Moment bounds for a linear bridge between formally t₂g² and t₂g³ ions

The cluster has eight orbitals and nine electrons, with model parameters in eV:
- ion A: orbitals xz, yz and xy at ε = −3.2; U = 5, J = 0.8
- ligand L: orbitals x and y at ε = −6; U = 4, J = 1.2
- ion B: orbitals xz, yz and xy at ε = −8.8; U = 5, J = 0.8
Each atom has Σ εᵢnᵢ + U Σ nᵢ↑nᵢ↓, plus Kanamori's (U − 5J/2)nᵢnⱼ − 2J Sᵢ·Sⱼ + J(c†ᵢ↑c†ᵢ↓cⱼ↓cⱼ↑ + h.c.) for each pair of its orbitals. The hopping −t Σσ (c†ᵢσ cⱼσ + h.c.) has t = 0.7 for A(xz)–L(x), A(yz)–L(y), B(xz)–L(x) and B(yz)–L(y).

E(S) is this finite model's lowest energy with total spin S, measured from −34.4 eV, the rounded minimum without hopping. Do high-degree operators on single atoms or bilinears between atoms give the better lower bound?

Bounds are rounded outwards (lower ones down, upper ones up). Gaps and percentages come from the printed numbers, and those marked ≤ are rounded up.

Writing n(s) for n electrons with spin s, the interacting atoms have these lowest energies at and near their fillings:
- A: 1(1/2) at −3.2; 2(0) at −2.2; 2(1) at −3.8; 3(1/2) at 0.6; 3(3/2) at −1.8
- L: 2(0) at −9.2; 2(1) at −11.6; 3(1/2) at −12; 4(0) at −12
- B: 2(0) at −13.4; 2(1) at −15; 3(1/2) at −16.2; 3(3/2) at −18.6; 4(0) at −14; 4(1) at −15.6

Without hopping, a lowest state has 2(1) on A, 4(0) on L and 3(3/2) on B, at −3.8 − 12 − 18.6. With it, numerical eigenvectors give E(1/2) ≤ −0.7325, E(3/2) ≤ −0.7304, E(5/2) ≤ −0.7264 and E(7/2) ≤ 1.8102. For certified lower bounds we minimize ⟨H⟩ over symmetric moments that make ⟨X†Y⟩ positive semidefinite for X and Y in one list for the whole cluster, in a state annihilated by Σnᵢ − 9, by the total Sᶻ − S and S⁺, and by operators that lead to an impossible sector. The list always has 1, c, c† and the bilinears within each atom.

One route adds the bilinears between atoms, which gives the D, Q and G conditions. The other makes each interacting atom's density matrix positive, and adds the spin-½ parts of its cubic operators c†cc and quintic ones c†c†ccc, with adjoints, in which just one orbital, a hopping one, appears an odd number of times. For example, with A's orbitals numbered in order, the commutator of c₁↑ with that atom's energy is −3.2c₁↑ + 5n₁↓c₁↑ + 2.6n₂↑c₁↑ + 3.4n₂↓c₁↑ − 0.8S⁻₂c₁↓ + 0.8c†₁↓c₂↓c₂↑ + 2.6n₃↑c₁↑ + 3.4n₃↓c₁↑ − 0.8S⁻₃c₁↓ + 0.8c†₁↓c₃↓c₃↑. Spin dressing adds Sᶻc↑ + S⁻c↓, with an ion's spin and another atom's hopping electron.

constraints | moments for each S | seconds | E(1/2) ≥ | E(3/2) ≥ | E(5/2) ≥ | gap/|E(1/2)|
atomic density matrices | 235, 235, 235 | 0.6 | −1.629 | −1.462 | −1.043 | 122%
those + cubic | 517, 517, 517 | 1.9 | −0.944 | −0.924 | −0.7619 | 29%
those + cubic + quintic | 2659, 2659, 2659 | 61 | −0.921 | −0.888 | −0.7582 | 26%
DQG | 366, 366, 366 | 1.2 | −0.7784 | −0.7639 | −0.7274 | 6.3%
DQG + atomic density matrices | 445, 445, 445 | 2.3 | −0.7696 | −0.7596 | −0.7273 | 5.1%
both routes | 2797, 2797, 2797 | 68 | −0.7621 | −0.7542 | −0.7273 | 4.0%
both + spin dressing | 3209, 3209, 3209 | 100 | −0.7588 | −0.7524 | −0.7272 | 3.6%

For the doublet, which hopping takes down to −0.733 eV, the atomic route leaves 4.1 times the gap that DQG does. The trial states put the quartet 2.1 meV above the doublet, but the best bracket on E(3/2) is 22 meV wide, so the table doesn't prove that order. These are some uncertified optimal moments for S = 1/2, each rounded on its own, where a hop is Σσ (c†c + h.c.).

mean of | first row | with cubic | DQG | last row | trial state, symmetrized
electrons in A(xz) | 1.000 | 0.608 | 0.573 | 0.564 | 0.560
electrons in A(xy) | 0.579 | 1.000 | 0.997 | 1.000 | 1.000
electrons in L(x) | 1.711 | 1.847 | 1.876 | 1.886 | 1.897
electrons in B(xz) | 1.000 | 1.045 | 1.052 | 1.049 | 1.043
electrons in B(xy) | 1.000 | 1.000 | 1.000 | 1.000 | 1.000
spin squared on A | 3.013 | 2.296 | 2.165 | 2.131 | 2.121
spin squared on B | 3.750 | 3.566 | 3.560 | 3.571 | 3.600
hop A(xz)–L(x) | 0.995 | 0.707 | 0.621 | 0.598 | 0.562
hop L(x)–B(xz) | 0.995 | 0.545 | 0.410 | 0.412 | 0.392
spin product of A and B | −2.789 | −2.447 | −2.413 | −2.423 | −2.444

Scaling every hopping changes the comparison as follows.

S | factor | E(S) ≤ | with cubic | gap | DQG | gap
1/2 | 0.25 | −0.0509 | −0.0625 | 23% | −0.0528 | 3.7%
1/2 | 0.5 | −0.1985 | −0.2490 | 25% | −0.2073 | 4.4%
1/2 | 2 | −2.4815 | −3.183 | 28% | −2.680 | 8.0%
1/2 | 4 | −7.7325 | −9.111 | 18% | −8.127 | 5.1%
3/2 | 0.25 | −0.05099 | −0.0604 | 18% | −0.05189 | 1.8%
3/2 | 0.5 | −0.1984 | −0.2411 | 22% | −0.2041 | 2.9%
3/2 | 2 | −2.4592 | −3.107 | 26% | −2.596 | 5.6%
3/2 | 4 | −7.8096 | −8.857 | 13% | −8.025 | 2.8%
5/2 | 0.25 | −0.050989 | −0.05132 | 0.65% | −0.050995 | ≤0.02%
5/2 | 0.5 | −0.19834 | −0.2023 | 2.0% | −0.19843 | 0.045%
5/2 | 2 | −2.3719 | −2.525 | 6.5% | −2.3762 | 0.18%
5/2 | 4 | −6.7863 | −7.075 | 4.3% | −6.7966 | 0.15%